Magnetization curves of an Ising model on the Shastry–Sutherland lattice, with J₁, J₂ and J₄

The infinite Shastry–Sutherland lattice has sites (1,−2), (−2,−1), (2,1), (−1,2), repeated with periods (6,0) and (0,6), with metric R² = x² + y². Each site has a spin σ = ±1, and H = Σ J σᵢσⱼ, counting each pair once, with couplings labelled by symmetry class.

class | R² | example | pairs per site
1 | 8 | (4,−1) to (2,1) | 1/2
2 | 10 | (2,1) to (−1,2) | 2
4 | 32 | (1,−2) to (5,2) | 1/2

Bound the least energy per site E₀ at each magnetization M from 0 to 1, for (J₁, J₂, J₄) = (4, 3, 2), (5, 1, 2), (12, 5, −3) and (−10, 4, 5).

With spatial averages M = ⟨σ⟩ and C = ⟨σᵢσⱼ⟩, the energy per site is E = (1/2)J₁C₁ + 2J₂C₂ + (1/2)J₄C₄. An inequality that holds in every state of a small cluster can be averaged over all the cluster's symmetry images. That makes it a linear constraint on these moments in any configuration, periodic or not. Below, a, b, c, … are the values on a cluster's sites, in order, and brackets give the classes of their pairs. Coexisting domains of two structures attain the chord between their points (M, E). Kanamori's method proves a chord to be E₀ by writing E minus the chord as a sum of nonnegative terms.

For (4, 3, 2), E = 2C₁ + 6C₂ + C₄. A search of periodic cells suggests these structures, with moments (M, C₁, C₂, C₄):
I: σ = −1 only where y ≡ 1 mod 3 (4-site cell); (0, −1, 0, −1); E = −3
II: σ = −1 only where y ≡ 1, 5 mod 9 (12-site cell); (1/3, −1/3, −1/3, 1); E = −5/3
III: σ = −1 only where x − y ≡ 1 mod 3 (4-site cell); (1/2, 0, 0, 0); E = 0
IV: σ = +1 everywhere; (1, 1, 1, 1); E = 9

On the triangle a (2,1), b (−1,2), c (1,4) [bc in class 1; ab, ac in 2], ⟨(a+b+c)²⟩ = 3 + 2C₁ + 4C₂ ≥ 1, as the sum is odd, so L₁ = 1 + C₁ + 2C₂ ≥ 0.
On the rhombus a (1,−2), b (4,−1), c (2,1), d (5,2) [bc in 1; ab, ac, bd, cd in 2; ad in 4], ⟨(a+b+c+d−1)²⟩ = 5 − 8M + 2C₁ + 8C₂ + 2C₄ ≥ 1, so L₂ = 2 − 4M + C₁ + 4C₂ + C₄ ≥ 0.
Chord I–II is exact, as E − (4M − 3) = L₁ + L₂ ≥ 0.
On (2,1), (−1,2) [in class 2], L₃ = ⟨(1−a)(1−b)⟩ = 1 − 2M + C₂ ≥ 0.
On (4,−1), (2,1) [in class 1], L₄ = ⟨(1−a)(1−b)⟩ = 1 − 2M + C₁ ≥ 0.
Chord II–III is exact, as E − (10M − 5) = L₂ + 2L₃ + L₄ ≥ 0.
On (1,−2), (5,2) [in class 4], L₅ = ⟨(1−a)(1−b)⟩ = 1 − 2M + C₄ ≥ 0.
Chord III–IV is exact, as E − (18M − 9) = 6L₃ + 2L₄ + L₅ ≥ 0.

So in a field, with energy E − hM, M = 0 for 0 < h < 4, M = 1/3 for 4 < h < 10, M = 1/2 for 10 < h < 18 and M = 1 for h > 18. A linear program at fixed M also bounds E₀, starting from the range that the one-site moment leaves each term alone (Fréchet's inequalities). The table gives its bound at the M of I, II and III as larger clusters are admitted, and the worst gap there, relative to the 3 by which I beats a random arrangement with the same M, which has E = 0.

M | 0 | 1/3 | 1/2 | gap
each term alone (Fréchet) | −9 | −3 | 0 | 200%
plus L on ≤ 3 sites | −5 | −3 | 0 | 67%
plus L on ≤ 4 sites | −3 | −5/3 | 0 | 0

For (5, 1, 2), E = (5/2)C₁ + 2C₂ + C₄. The candidates are:
I: M = 0, E = −7/2
III: M = 1/2, E = 0
IV: M = 1, E = 11/2

Chord I–III is exact, as E − (7M − 7/2) = (1/2)L₂ + 2L₄ + (1/2)L₅ ≥ 0.
Chord III–IV is exact, as E − (11M − 11/2) = 2L₃ + (5/2)L₄ + L₅ ≥ 0.
So M = 0 for 0 < h < 7, M = 1/2 for 7 < h < 11 and M = 1 for h > 11.

For (12, 5, −3), E = 6C₁ + 10C₂ − (3/2)C₄. The candidates are:
V: σ = −1 only where y ≡ 0, 1 mod 4 (8-site cell); (0, −1, 0, 1); E = −15/2
II: M = 1/3, E = −41/6
IV: M = 1, E = 29/2

Chord V–II is exact, as E − (2M − 15/2) = 5L₁ + L₄ + (3/2)(1 − C₄) ≥ 0.
Chord II–IV is exact, as E − (32M − 35/2) = 10L₃ + 6L₄ + (3/2)(1 − C₄) ≥ 0.
So M = 0 for 0 < h < 2, M = 1/3 for 2 < h < 32 and M = 1 for h > 32.

For (−10, 4, 5), E = −5C₁ + 8C₂ + (5/2)C₄. The candidates are:
VI: σ = −1 only where x ≡ 0 mod 2 (4-site cell); (0, 1, −1, 1); E = −21/2
VII: σ = −1 only where y ≡ 1, 8 mod 9 (12-site cell); (1/3, 1, −1/3, −1/3); E = −17/2
IV: M = 1, E = 11/2

On (1,−2), (2,1), (5,2) [ab, bc in 2; ac in 4], (a+b+c)² ≥ 1 gives L₆ = 1 + 2C₂ + C₄ ≥ 0.
Chord VI–VII is exact, as E − (6M − 21/2) = 3L₃ + (5/2)L₆ + 5(1 − C₁) ≥ 0.
Chord VII–IV is exact, as E − (21M − 31/2) = 8L₃ + (5/2)L₅ + 5(1 − C₁) ≥ 0.
So M = 0 for 0 < h < 6, M = 1/3 for 6 < h < 21 and M = 1 for h > 21. At M = 0 the linear program's bound, with Fréchet's inequalities always kept, drops from −21/2 to −23/2 without L₆. No other single L matters there.

The searches whose results were kept took under 0.01 s, with candidate clusters and inequalities already listed.